Charge transfer with four strictly correlated electrons on 9 sites of a simple cubic lattice

A finite lattice model has four electrons, at most two per site. The sites are A (1,0,0), B (0,1,0), C (1,1,0), D (0,0,1), E (1,0,1), F (2,0,1), G (0,1,1), H (0,0,2), J (1,0,2). The Coulomb pair energy 120/r is rounded to w = 120, 85, 69, 60, 54, 49 at squared distances r² = 1, 2, 3, 4, 5, 6. A pair on one site has w = 180. For 0 ≤ x ≤ 0.6 the mean occupations are ρ = A 0.4, B x, C 0.3, D 0.6 − x, E 1.5 − x, F 0.4, G 0.3, H 0.1 + x, J 0.4. A plan is a mixture of configurations (lists of occupied sites) with these means, and V(x) is the least mean repulsion of any plan.

The pair energies are
    A   B   C   D   E   F   G   H   J
A 180  85 120  85 120  85  69  54  60
B     180 120  85  69  49 120  54  49
C         180  69  85  69  85  49  54
D             180 120  60 120 120  85
E                 180 120  85  85 120
F                     180  54  54  85
G                         180  85  69
H                             180 120
J                                 180

Lower bounds. For a potential u on the sites, let c be the least of repulsion minus summed u over the 414 configurations. Averaging over a plan gives V(x) ≥ c + Σ u_i ρ_i(x), a line of slope u_B + u_H − u_D − u_E. Each u below is optimal at the stated x, and a configuration that attains c is in brackets.
1. At x = 0, u = (84, 0, 27, 114, 215, 79, 47, 24, 89) has c = 590 − 502 = 88 (ADEJ) and Σuρ = 516.3 − 305x, so V ≥ 604.3 − 305x.
2. At x = 0.6, u = (56, 0, 31, 45, 121, 20, 20, 35, 71) has c = 467 − 212 = 255 (ABEH) and Σuρ = 286.1 − 131x, so V ≥ 541.1 − 131x.
3. Lines 1 and 2 cross at x ≈ 0.36, where u = (65, 0, 27, 68, 140, 29, 20, 3, 39) has c = 467 − 208 = 259 (ABEH) and Σuρ = 318.4 − 205x, so V ≥ 577.4 − 205x.
4. Lines 1 and 3 cross at x ≈ 0.27, where u = (79, 0, 27, 85, 196, 85, 37, 20, 81) has c = 460 − 330 = 130 (ADFJ) and Σuρ = 464.2 − 261x, so V ≥ 594.2 − 261x.
5. Lines 2 and 3 cross at x ≈ 0.49, where u = (62, 10, 37, 65, 137, 26, 30, 0, 36) has c = 467 − 209 = 258 (ABEH) and Σuρ = 314.2 − 192x, so V ≥ 572.2 − 192x.
6. Lines 1 and 4 cross at x ≈ 0.23, where u = (94, 0, 27, 104, 215, 85, 37, 20, 85) has c = 590 − 498 = 92 (ADEF) and Σuρ = 511.7 − 299x, so V ≥ 603.7 − 299x.
7. Lines 2 and 5 cross at x ≈ 0.51, where u = (56, 0, 31, 51, 127, 20, 20, 35, 71) has c = 467 − 218 = 249 (ABEH) and Σuρ = 298.7 − 143x, so V ≥ 547.7 − 143x.

Upper bounds. At both ends, and wherever the highest line changes, a plan attains it:
x = 0: 0.4 ADEJ + 0.3 EEFG + 0.1 CDEE + 0.1 CDEF + 0.1 CEEH costs 0.4·590 + 0.3·644 + 0.1·659 + 0.1·523 + 0.1·569 = 604.3.
Lines 1 and 6, x = 0.6/6 = 0.1: 0.3 ADEJ + 0.2 CDEF + 0.2 EEFG + 0.1 AEGJ + 0.1 BEEH + 0.1 CEEH costs 0.3·590 + 0.2·523 + 0.2·644 + 0.1·523 + 0.1·542 + 0.1·569 = 573.8.
Lines 6 and 4, x = 9.5/38 = 0.25: 0.25 AEGJ + 0.25 BEEH + 0.2 CDEF + 0.15 ADFJ + 0.1 CEEH + 0.05 EEFG costs 0.25·523 + 0.25·542 + 0.2·523 + 0.15·460 + 0.1·569 + 0.05·644 = 528.95.
Lines 4 and 3, x = 16.8/56 = 0.3: 0.3 AEGJ + 0.2 BEEH + 0.2 CDEF + 0.1 ADFJ + 0.1 BEFH + 0.1 CEEH costs 0.3·523 + 0.2·542 + 0.2·523 + 0.1·460 + 0.1·431 + 0.1·569 = 515.9.
Lines 3 and 5, x = 5.2/13 = 0.4: 0.3 AEGJ + 0.2 BEFH + 0.1 ABEH + 0.1 BEEH + 0.1 CDEF + 0.1 CDFJ + 0.1 CEEH costs 0.3·523 + 0.2·431 + 0.1·467 + 0.1·542 + 0.1·523 + 0.1·422 + 0.1·569 = 495.4.
Lines 5 and 7, x = 24.5/49 = 0.5: 0.3 BEFH + 0.2 ABEH + 0.2 AEGJ + 0.1 CDFJ + 0.1 CEEH + 0.1 CEGJ costs 0.3·431 + 0.2·467 + 0.2·523 + 0.1·422 + 0.1·569 + 0.1·498 = 476.2.
Lines 7 and 2, x = 6.6/12 = 0.55: 0.3 BEFH + 0.25 ABEH + 0.15 AEGJ + 0.15 CEGJ + 0.05 CDFJ + 0.05 CEFH + 0.05 CEHJ costs 0.3·431 + 0.25·467 + 0.15·523 + 0.15·498 + 0.05·422 + 0.05·462 + 0.05·513 = 469.05.
x = 0.6: 0.3 ABEH + 0.3 BEFH + 0.2 CEGJ + 0.1 AFGJ + 0.1 CEHJ costs 0.3·467 + 0.3·431 + 0.2·498 + 0.1·422 + 0.1·513 = 462.5.
Mixing neighbouring plans attains it in between, so V is exact throughout. Its greatest sag below its end-to-end chord is 17.5, and relative to that the largest gap was 54% with 2 lines, 9.9% with 3, 6.7% with 4, 4.4% with 5 and 2.8% with 6.

At a kink two potentials are optimal, so their difference stops a combination of counts n from fluctuating:
x | slope | in every optimal plan
0.1 | −305 → −299 | 5n(A) + 3n(F) − 2n(HJ) − 5n(DG) = −2, and also n(FHJ) = 1
0.25 | −299 → −261 | 19n(DE) + 15n(A) + 4n(J) = 38, and also n(ADE) = 2
0.3 | −261 → −205 | 17n(BC) + 3n(A) − 25n(J) − 39n(EF) = −61, and also n(ABC) = 1
0.4 | −205 → −192 | n(BCG) = 1
0.5 | −192 → −143 | 45n(HJ) + 4n(ACF) − 4n(D) = 49, and also n(HJ) = 1
0.55 | −143 → −131 | n(DE) = 1
For any bias b between −261 and −205, V(x) − bx is least at x = 0.3.